Closed-walk bounds for the Γ-matrix Kitaev model on a four-coordinated cubic net

Spins 3/2, each with five anticommuting Hermitian matrices Γ that square to 1, sit on an infinite four-coordinated cubic net. Its 3D cell has twelve sites (A1 to A12), and A7(1,1,1) is A7 shifted by (1,1,1) cells. Each cell's 24 bonds are equivalent, with K = 1: A1–A2, A1–A3, A1–A4, A1–A7(1,1,1), A2–A5(0,1,0), A2–A6, A2–A8(0,1,1), A3–A5, A3–A9, A3–A12(0,0,1), A4–A5(1,1,0), A4–A9(0,1,0), A4–A12, A5–A7, A6–A7, A6–A10(−1,0,0), A6–A11, A7–A8, A8–A10, A8–A11(0,−1,0), A9–A10, A9–A11(1,0,1), A10–A12, A11–A12.
A site uses a different Γ for each of its bonds in H = Σ K ΓᵢΓⱼ. Bound the ground-state energy per site, e, without assuming a flux sector.

Bounds are rounded outwards (lower ones down, upper ones up), and any percentage after “over” down. Gaps come from the printed bounds.

Kitaev's mapping turns H into free Majorana fermions with conserved bond signs uᵢⱼ = −uⱼᵢ = ±1. For the best signs, e = −⟨|ε|⟩/2, averaged over the eigenvalues ε of Mᵢⱼ = iKuᵢⱼ. Row sums show |ε| ≤ 4. The moments μₙ = ⟨εⁿ⟩ count closed walks, and odd loops cancel against their reverses. Let w₁, w₂, w₃ be the mean product of iu around these loops, from −1 (π flux) to 1:
w₁: A1–A2–A6–A7–A5–A3, twelve hexagons a cell
w₂: A1–A2–A6–A11–A12–A4, eight hexagons a cell
w₃: A1–A3–A5–A7–A6–A11–A12–A4, 48 octagons a cell
With ΣK² = 4 at A1,
  μ₂ = 4
  μ₄ = 28
  μ₆ = 232 + 12w₁ + 8w₂
  μ₈ = 2092 + 288w₁ + 192w₂ + 64w₃
  μ₁₀ = 19864 + 4860w₁ + 3240w₂ + 1920w₃ + 420v
where −1 ≤ v ≤ 1 averages the 252 further loops a cell that 10 steps can trace.

Cauchy–Schwarz gives e ≥ −√μ₂/2 ≥ −1.0000. An even polynomial that touches t = |ε| from above at 3/2 and 3 uses more:
  8019 + 6075t² − 432t⁴ + 16t⁶ − 13122t = (2t − 3)²(t − 3)²(99 + 36t + 4t²) ≥ 0.
Averaging gives 13122⟨|ε|⟩ ≤ 23935 + 192w₁ + 128w₂, which is at most 24255, at w₁ = 1 and w₂ = 1. So e ≥ −2695/2916 > −0.9243.

For a trial sector, take u = 1 along each bond as listed, but −1 on A3–A9, A4–A9(0,1,0), A5–A7, A6–A7, A4(0,0,1)–A12(0,0,1), A6(0,0,1)–A10(−1,0,1), A6(0,0,1)–A11(0,0,1) and A9(0,0,1)–A11(1,0,2), repeated by (1,1,2), (1,0,0) and (0,1,0). Then w₁ = 1, w₂ = −1 and w₃ = −1, and this sector has μ₄ = 28 and μ₆ = 236. Hölder's inequality gives e ≤ −√(μ₂³/μ₄)/2 ≤ −0.7559, and polynomials under |ε| of degree 8, 12 and 32 give −0.8571, −0.8795 and −0.8973. An uncertified band sum is −0.8983.

Any even polynomial above |ε| on [0, 4] bounds e from below once every loop is given its worst flux. A linear program picks one of each degree, and Sturm's theorem checks it. An entry keeps the bound of an earlier polynomial, of the same or a lower degree, where that is higher. The last two columns describe the uncertified optimum, and like the gap they use the loop relations.
degree | loop types | e ≥ | with loop relations | relative gap to −0.8973 | touches at t | w₁, w₂, w₃
2 | 0 | −1.0000 | −1.0000 | 11% | 2.0 | –
4 | 0 | −0.9533 | −0.9533 | 6.2% | 1.7, 4.0 | –
6 | 2 | −0.9232 | −0.9232 | 2.9% | 1.4, 3.1 | 1, 1
8 | 3 | −0.9199 | −0.9133 | 1.8% | 1.2, 2.8, 4.0 | 1, 1, 1
10 | 11 | −0.9181 | −0.9051 | 0.87% | 1.0, 2.4, 3.5 | 1, 0.47, 0.47
12 | 42 | −0.9181 | −0.9022 | 0.55% | 1.0, 2.2, 3.1, 4.0 | 1, −0.36, −0.36
14 | 228 | −0.9181 | −0.9008 | 0.39% | 1.0, 2.1, 3.0, 3.5 | 0.72, −0.30, −0.58
Loops of types 1 and 2 merge into one of type 3, whose sign is their product. That relation requires w₁ + w₂ − w₃ ≤ 1. Without the relations, the optimum at degree 8 has w₁ = 1, w₂ = 1 and w₃ = −1, which makes the left side 3.

The best lower bound is the table's entry for degree 14 with loop relations, from a separate polynomial that isn't printed. So −0.9008 ≤ e ≤ −0.8973. At degree 14 with the loop relations, w₁ ≤ −0.01 would force e ≥ −0.8972, so over 49% of those hexagons have zero flux. The 0.0035 between the bounds is too wide for this energy argument to fix the sign of w₁, w₂ or w₃ with 0.0002 to spare.